A three-state model of the dipole moment μ_y of ClPO, bounded by hand

ClPO lies in the yz plane, with z pointing from P to O and Cl on the +y side. It has Cl–P = 2.11 Å, P–O = 1.48 Å and ∠ClPO = 110°. Take the Coulomb Hamiltonian Ĥ of 18 electrons (22 more are frozen) in 11 orbitals: 10a′² 11a′² 12a′² 13a′² 14a′² 3a″² 4a″² 15a′² 16a′² of Hartree–Fock (RHF) in cc-pVDZ, and the lowest 2 of the 3 virtual combinations closest to the STO-3G space. A is the dipole moment μ_y, Σqy over all charges q, about the centre of nuclear charge (in D).

Keep only the RHF determinant Φ and the normalized parts 3a″² → 5a″² of ĤΦ and 16a′ → 17a′ of AΦ. In that order, rounding defines a finite model. With rows separated by semicolons, the energy above Φ's, in 0.01 Eh, is
H = [0, 10, 0; 10, 77, 0; 0, 0, 41],
and A = −1.573 + 0.1B, with
B = [0, 0, 44; 0, 24, 0; 44, 0, 1].
Enclose ⟨B⟩ in the lowest eigenvector ψ of H, whose eigenvalue is E₀. Bounds are rounded outwards.

The bounds on s² and 2sΔ, and the second proof's energy U, are rounded up before they are used. Widths and the percentage come from the printed numbers.

Without its first row and column, H has Gershgorin discs that start at 77 and 41. By interlacing, its second eigenvalue is at least β = 41. The discs of B give −44 ≤ B ≤ 45. A trial vector with mean energy U and variance σ² is within an angle of ψ whose sine s obeys s² ≤ σ²/(σ² + (β − U)²). If B has mean b and variance Δ² in it, splitting ψ along and across it gives b − 2sΔ − s²(b + 44) ≤ ⟨B⟩ ≤ b + 2sΔ + s²(45 − b).

Φ itself has U = b = 0, σ² = 10² = 100 and Δ² = 44² = 1936. So s² ≤ 100/(100 + 41²) ≈ 0.0562, 2sΔ ≤ 20.9, and ⟨B⟩ lies in [−24, 24].

First-order perturbation theory gives (1, −10/77, 0/41), and 20 times that rounds to v = (20, −3, 0). Then v·v = 409, Hv = (−30, −31, 0) and Bv = (0, −72, 880), so U = −507/409 ≈ −1.23961, σ² = 1861/409 − U² ≈ 3.0135, b = 216/409 ≈ 0.528 and Δ² = 779584/409 − b² ≈ 1906. So s² ≤ 3.0135/(3.0135 + 42.24²) ≈ 0.00169, 2sΔ ≤ 3.59, and ⟨B⟩ lies in [−3.2, 4.2].

Correcting each entry but the first by its residual over H_ii − U gives (20, −3 + 34.7/78.2, 0/42.2), and 5 times that rounds to v = (100, −13, 0). Then v·v = 10169, Hv = (−130, −1, 0) and Bv = (0, −312, 4400), so U = −12987/10169 ≈ −1.2771167, σ² = 16901/10169 − U² ≈ 0.030985, b = 4056/10169 ≈ 0.399 and Δ² = 19457344/10169 − b² ≈ 1913. So s² ≤ 0.030985/(0.030985 + 42.277²) ≈ 1.74×10⁻⁵, 2sΔ ≤ 0.365, and ⟨B⟩ lies in [0.03, 0.77].

Correcting each entry but the first by its residual over H_ii − U gives (100, −13 + 17.6/78.3, 0/42.3), and 5 times that rounds to v = (500, −64, 0). Then v·v = 254096, Hv = (−640, 72, 0) and Bv = (0, −1536, 22000), so U = −324608/254096 ≈ −1.277501417, σ² = 414784/254096 − U² ≈ 0.00038104, b = 98304/254096 ≈ 0.387 and Δ² = 486359296/254096 − b² ≈ 1914. So s² ≤ 0.00038104/(0.00038104 + 42.278²) ≈ 2.14×10⁻⁷, 2sΔ ≤ 0.0405, and ⟨B⟩ lies in [0.346, 0.428].

A second proof needs no gap. If H + λB − L is positive, its mean in ψ gives λ⟨B⟩ ≥ L − E₀ ≥ L − U, with U = −1.2775 from the last v. Each L is just under the lowest eigenvalue of H + λB, found numerically, at the best of 12 round λ of each sign. For λ = 0.001 and L = −1.27717 that matrix is [1.27717, 10, 0.044; 10, 78.30117, 0; 0.044, 0, 42.27817]. Eliminating from the last row up, exactly but shown rounded, leaves [1.277124, 10; 10, 78.30117], and finally 1.277124 − 10²/78.30117 ≈ 4×10⁻⁶. All pivots are positive, so ⟨B⟩ ≥ (−1.27717 + 1.2775)/0.001 = 0.33.

For λ = −0.001 and L = −1.27794 that matrix is [1.27794, 10, −0.044; 10, 78.25394, 0; −0.044, 0, 42.27694]. Eliminating from the last row up, exactly but shown rounded, leaves [1.277894, 10; 10, 78.25394], and finally 1.277894 − 10²/78.25394 ≈ 3×10⁻⁶. All pivots are positive, so ⟨B⟩ ≤ (−1.27794 + 1.2775)/(−0.001) = 0.44.

The first proof's best interval is 1.3 times narrower than the second's. Together they put ⟨B⟩ in [0.346, 0.428], and this model's ⟨A⟩ in [−1.5384, −1.5302] D. Diagonalization (uncertified) gives E₀ = −1.27751, a second eigenvalue of 41.0 against β = 41, and ⟨B⟩ = 0.385, of whose size the width is 21%. With all ¹A′ states of these orbitals, ⟨A⟩ would be −1.48; the bounds cover neither the truncation nor the rounding.